The order of the low levels of BLiH⁷⁺ (line, R = 1.5 bohr)

Two electrons move in the continuum around fixed nuclei: B, Li and H lie on a line in that order, with spacing R, where R = 1.5. In atomic units Ĥ = h₁ + h₂ + 1/r₁₂, with h = −∇²/2 − 5/r_B − 3/r_Li − 1/r_H. Energies omit the nuclear repulsion, 3/1.5 + 15/1.5 + 5/3 ≈ 13.667. The point group is C∞v, of whose rotations about the z axis only multiples of 45° are used to sort the states. Levels are numbered 1¹Σ⁺, 2¹Σ⁺, … in each sector. How much of their order can be proved?

Bounds are rounded outwards (lower ones down, upper ones up). Gaps come from the printed numbers.

The states of h below −2.26 are counted by the eigenvalues above 1 of its Birman–Schwinger kernel. Expanding that in 1950 Sturmians, with a bound on the rest, shows that eigenvalue number 24 is at most 0.966, so there are only 23: 9×σ + 5×π + 2×δ. Gaussian orbitals |i⟩ approximate those, and 4×σ + 2×π more allow for correlation. Bounds on their residuals prove h ≥ Σ eᵢ|i⟩⟨i| − 2.26(1 − P), where P projects on all 31. These are the main ones used below, with their radius about the centre of charge, their mean inverse distance from each kind of centre (which shows where they sit) and their e:

orbital | √⟨r²⟩ | ⟨1/r_B⟩ | ⟨1/r_Li⟩ | ⟨1/r_H⟩ | e
1σ | 0.893 | 4.99 | 0.67 | 0.33 | −14.846
2σ | 0.812 | 0.75 | 2.93 | 0.63 | −8.578
3σ | 0.997 | 1.30 | 1.25 | 0.50 | −5.522
1π | 1.19 | 1.23 | 0.73 | 0.37 | −5.413
4σ | 1.6 | 1.31 | 0.50 | 0.29 | −4.847
5σ | 1.9 | 0.48 | 0.99 | 1.06 | −4.085
2π | 1.4 | 0.76 | 0.93 | 0.52 | −4.044

Without repulsion a configuration has its bare energy, the sum of its e. A state with an electron outside P is only known to lie above −14.846 − 2.26 = −17.106, a ceiling on every bound from these orbitals. Bazley's projection restores part of the repulsion: by Cauchy–Schwarz, 1/r₁₂ is at least the operator that is (Q r₁₂ Q)⁻¹ on a set Q of configurations and 0 elsewhere, so that replacement lowers every level. Here Q holds all 961 products, and the true Ĥ in the same space gives upper bounds (17 s). Each gap is relative to the level's distance below the one-electron ion at −14.842.

level | leading configuration (uncertified) | its bare energy | lower | upper | gap
1¹Σ⁺ | (1σ)² 98% | −14.846 − 14.846 = −29.692 | −27.022 | −26.706 | 2.7%
1³Σ⁺ | 1σ 2σ over 99% | −14.846 − 8.578 = −23.424 | −22.712 | −22.700 | 0.15%
2¹Σ⁺ | 1σ 2σ 99% | −14.846 − 8.578 = −23.424 | −22.694 | −22.675 | 0.24%
2³Σ⁺ | 1σ 3σ 96% | −14.846 − 5.522 = −20.368 | −19.381 | −19.345 | 0.80%
3¹Σ⁺ | 1σ 3σ 92% | −14.846 − 5.522 = −20.368 | −19.256 | −19.163 | 2.2%
1³Π | 1σ 1π 95% | −14.846 − 5.413 = −20.259 | −19.247 | −19.216 | 0.71%
1¹Π | 1σ 1π 91% | −14.846 − 5.413 = −20.259 | −19.182 | −19.128 | 1.3%
3³Σ⁺ | 1σ 4σ 85% | −14.846 − 4.847 = −19.693 | −18.728 | −18.703 | 0.65%
4¹Σ⁺ | 1σ 4σ 63% | −14.846 − 4.847 = −19.693 | −18.645 | −18.593 | 1.4%
4³Σ⁺ | 1σ 5σ 85% | −14.846 − 4.085 = −18.931 | −18.433 | −18.413 | 0.56%
5¹Σ⁺ | 1σ 5σ 61% | −14.846 − 4.085 = −18.931 | −18.399 | −18.350 | 1.4%
2³Π | 1σ 2π 93% | −14.846 − 4.044 = −18.890 | −18.192 | −18.159 | 0.99%
2¹Π | 1σ 2π 89% | −14.846 − 4.044 = −18.890 | −18.155 | −18.102 | 1.6%

The same calculation puts every other level at −17.551 or above, so exactly 5·1 + 2·2 + 4·3 + 2·6 = 33 states lie lower, counting each level's spin and spatial degeneracy. The proved order is 1¹Σ⁺ < 1³Σ⁺ < 2¹Σ⁺ < 2³Σ⁺ < {3¹Σ⁺, 1³Π, 1¹Π} < 3³Σ⁺ < 4¹Σ⁺ < 4³Σ⁺ < 5¹Σ⁺ < 2³Π < 2¹Π, with chains of overlapping enclosures in braces. Within braces, 1³Π lies below 1¹Π.

Separate Temple–Lehmann bounds with correlated Gaussians narrow 1¹Σ⁺ to [−26.7232215, −26.7231867], 1³Σ⁺ to [−22.7007078, −22.7006507] and 1³Π to [−19.22207, −19.22077].

Where one configuration makes up at least half of both a triplet and a singlet of the same symmetry, the best of these enclosures test Hund's rule. The means are those of the pure configuration in each spin:

configuration | levels | ⟨r₁₂⟩ | ⟨1/r₁₂⟩ | singlet − triplet | lower level
1σ 2σ | 1³Σ⁺, 2¹Σ⁺ | 1.50, 1.49 | 0.727, 0.756 | [0.0066507, 0.0257078] | triplet
1σ 3σ | 2³Σ⁺, 3¹Σ⁺ | 1.18, 1.14 | 1.07, 1.30 | [0.089, 0.218] | triplet
1σ 1π | 1³Π, 1¹Π | 1.09, 1.03 | 1.11, 1.28 | [0.03877, 0.09407] | triplet
1σ 4σ | 3³Σ⁺, 4¹Σ⁺ | 1.14, 1.10 | 1.05, 1.27 | [0.058, 0.135] | triplet
1σ 5σ | 4³Σ⁺, 5¹Σ⁺ | 2.44, 2.43 | 0.478, 0.488 | [0.014, 0.083] | triplet
1σ 2π | 2³Π, 2¹Π | 1.71, 1.69 | 0.724, 0.775 | [0.004, 0.090] | triplet